Building the Kantorovich potential of three electrons on 10 sites of a Lieb lattice

A finite lattice model has three electrons, at most one per site. The sites are A (2,0), B (0,1), C (2,1), D (4,1), E (0,2), F (3,2), G (4,2), H (5,2), J (2,3), K (4,3):

      A
  B   C   D
  E     F G H
      J   K

The Coulomb pair energy 120/r is rounded to w = 120, 85, 60, 54, 42, 40, 38, 33, 30, 29, 27, 24, 24 at squared distances r² = 1, 2, 4, 5, 8, 9, 10, 13, 16, 17, 20, 25, 26. The mean occupations are ρ = A 0.1, B 0.2, C 0.2, D 0.3, E 0.6, F 0.3, G 0.5, H 0.3, J 0.2, K 0.3. A plan is a mixture of configurations (lists of occupied sites) with these means, and V is the least mean repulsion of any plan. No quantum state with these occupations has less.

The pair energies are
   B   C  D   E  F   G   H  J   K
A 54 120 54  42 54  42  33 40  33
B     60 30 120 38  29  24 42  27
C        60  54 85  54  38 60  42
D            29 85 120  85 42  60
E               40  30  24 54  29
F                  120  60 85  85
G                      120 54 120
H                          38  85
J                              60

Given any potential u on the sites, call a configuration's repulsion minus its sum of u its net energy. If c is the lowest of the 120 net energies, averaging gives V ≥ c + Σ u_i ρ_i. Start from the Hartree potential Σ_{j≠i} w_ij ρ_j, rounded: u = A 141, B 148, C 163, D 178, E 101, F 200, G 194, H 167, J 151, K 176. The lowest is BFH, with c = 122 − 148 − 200 − 167 = −393, so V ≥ −393 + 480.4 = 87.4.

If every lowest configuration has at most k electrons in a set S, but ρ(S) > k, raising u on S by δ gains δ(ρ(S) − k), until a fuller configuration ties. Each step scans many sets for an S with a large gain. It lists the configurations that are lowest, then one that ties with them soonest and its present net energy. A site written twice counts double, and is raised by 2δ.
1. S = ACDEGH has ρ = 2 but gets 1 from BFH. BCG has 2 there, at 143 − 148 − 163 − 194 = −362, so δ = 31. Now u = (172, 148, 194, 209, 132, 200, 225, 198, 151, 176), c = −424, V ≥ 118.4.
2. S = DEFGHJK has ρ = 2.5 but gets at most 2 from BCG, BFH. EFH has 3 there, at 124 − 132 − 200 − 198 = −406, so δ = 18. Now u = (172, 148, 194, 227, 150, 218, 243, 216, 169, 194), c = −460, V ≥ 127.4.
3. S = GJK has ρ = 1 but gets none from BFH, EFH. AGJ has 2 there, at 136 − 172 − 243 − 169 = −448, so δ = 12/2 = 6. Now u = (172, 148, 194, 227, 150, 218, 249, 216, 175, 200), c = −460, V ≥ 133.4.
4. S = FGK has ρ = 1.1 but gets 1 from AGJ, BFH, EFH. BFG has 2 there, at 187 − 148 − 218 − 249 = −428, so δ = 32. Now u = (172, 148, 194, 227, 150, 250, 281, 216, 175, 232), c = −492, V ≥ 136.6.
5. S = BCDEGHJ has ρ = 2.3 but gets 2 from AGJ, BFG, BFH, EFH. CEG has 3 there, at 138 − 194 − 150 − 281 = −487, so δ = 5. Now u = (172, 153, 199, 232, 155, 250, 286, 221, 180, 232), c = −502, V ≥ 138.1.
6. S = DGH has ρ = 1.1 but gets 1 from AGJ, BFG, BFH, CEG, EFH. CGH has 2 there, at 212 − 199 − 286 − 221 = −494, so δ = 8. Now u = (172, 153, 199, 240, 155, 250, 294, 229, 180, 232), c = −510, V ≥ 138.9.
7. S = BEGHJK has ρ = 2.1 but gets 2 from AGJ, BFG, BFH, CEG, CGH, DEG, EFH. EGH has 3 there, at 174 − 155 − 294 − 229 = −504, so δ = 6. Now u = (172, 159, 199, 240, 161, 250, 300, 235, 186, 238), c = −522, V ≥ 139.5.
8. S = K has ρ = 0.3 but gets none from AGJ, BFG, BFH, CEG, CGH, DEG, EFH, EGH. BGK has 1 there, at 176 − 159 − 300 − 238 = −521, so δ = 1. Now u = (172, 159, 199, 240, 161, 250, 300, 235, 186, 239), c = −522, V ≥ 139.8.
9. S = BCDEFGHJJK has ρ = 3.1 but gets 3 from AGJ, BFG, BFH, BGK, CEG, CGH, CGK, DEG, DEK, EFH, EGH. BGJ has 4 there, at 125 − 159 − 300 − 186 = −520, so δ = 2. Now u = (172, 161, 201, 242, 163, 252, 302, 237, 190, 241), c = −528, V ≥ 140.

The lowest configurations can now be mixed into ρ, and such a plan attains the bound:
probability | configuration | repulsion | sum of u
0.2 | DEK | 29 + 60 + 29 = 118 | 646
0.2 | EFH | 40 + 24 + 60 = 124 | 652
0.1 | AGJ | 42 + 40 + 54 = 136 | 664
0.1 | BFH | 38 + 24 + 60 = 122 | 650
0.1 | BGJ | 29 + 42 + 54 = 125 | 653
0.1 | CEG | 54 + 54 + 30 = 138 | 666
0.1 | CGK | 54 + 42 + 120 = 216 | 744
0.1 | DEG | 29 + 120 + 30 = 179 | 707
Hence V = 0.2·118 + 0.2·124 + 0.1·136 + 0.1·122 + 0.1·125 + 0.1·138 + 0.1·216 + 0.1·179 = 140, which is 100.16 below the mean field, Σ_{i<j} w_ij ρ_i ρ_j = 240.16. Relative to that 100.16, the gap was 53% initially, 13% after step 2, 1.9% after step 5, 0.50% after step 7 and 0.20% after step 8.

An error in the potential leaves the bound valid, at this price:
change | a lowest configuration | change in c | change in Σ u_i ρ_i | loss
u_E + 5 | CEG | −5 | 3 | 2
u_E − 5 | AGJ | 0 | −3 | 3
u_D + 5 | DEG | −5 | 1.5 | 3.5
u_D − 5 | AGJ | 0 | −1.5 | 1.5
u_H + 5 | BFH | −5 | 1.5 | 3.5
u_H − 5 | AGJ | 0 | −1.5 | 1.5
u_B + 5 | BFG | −5 | 1 | 4
u_B − 5 | AGJ | 0 | −1 | 1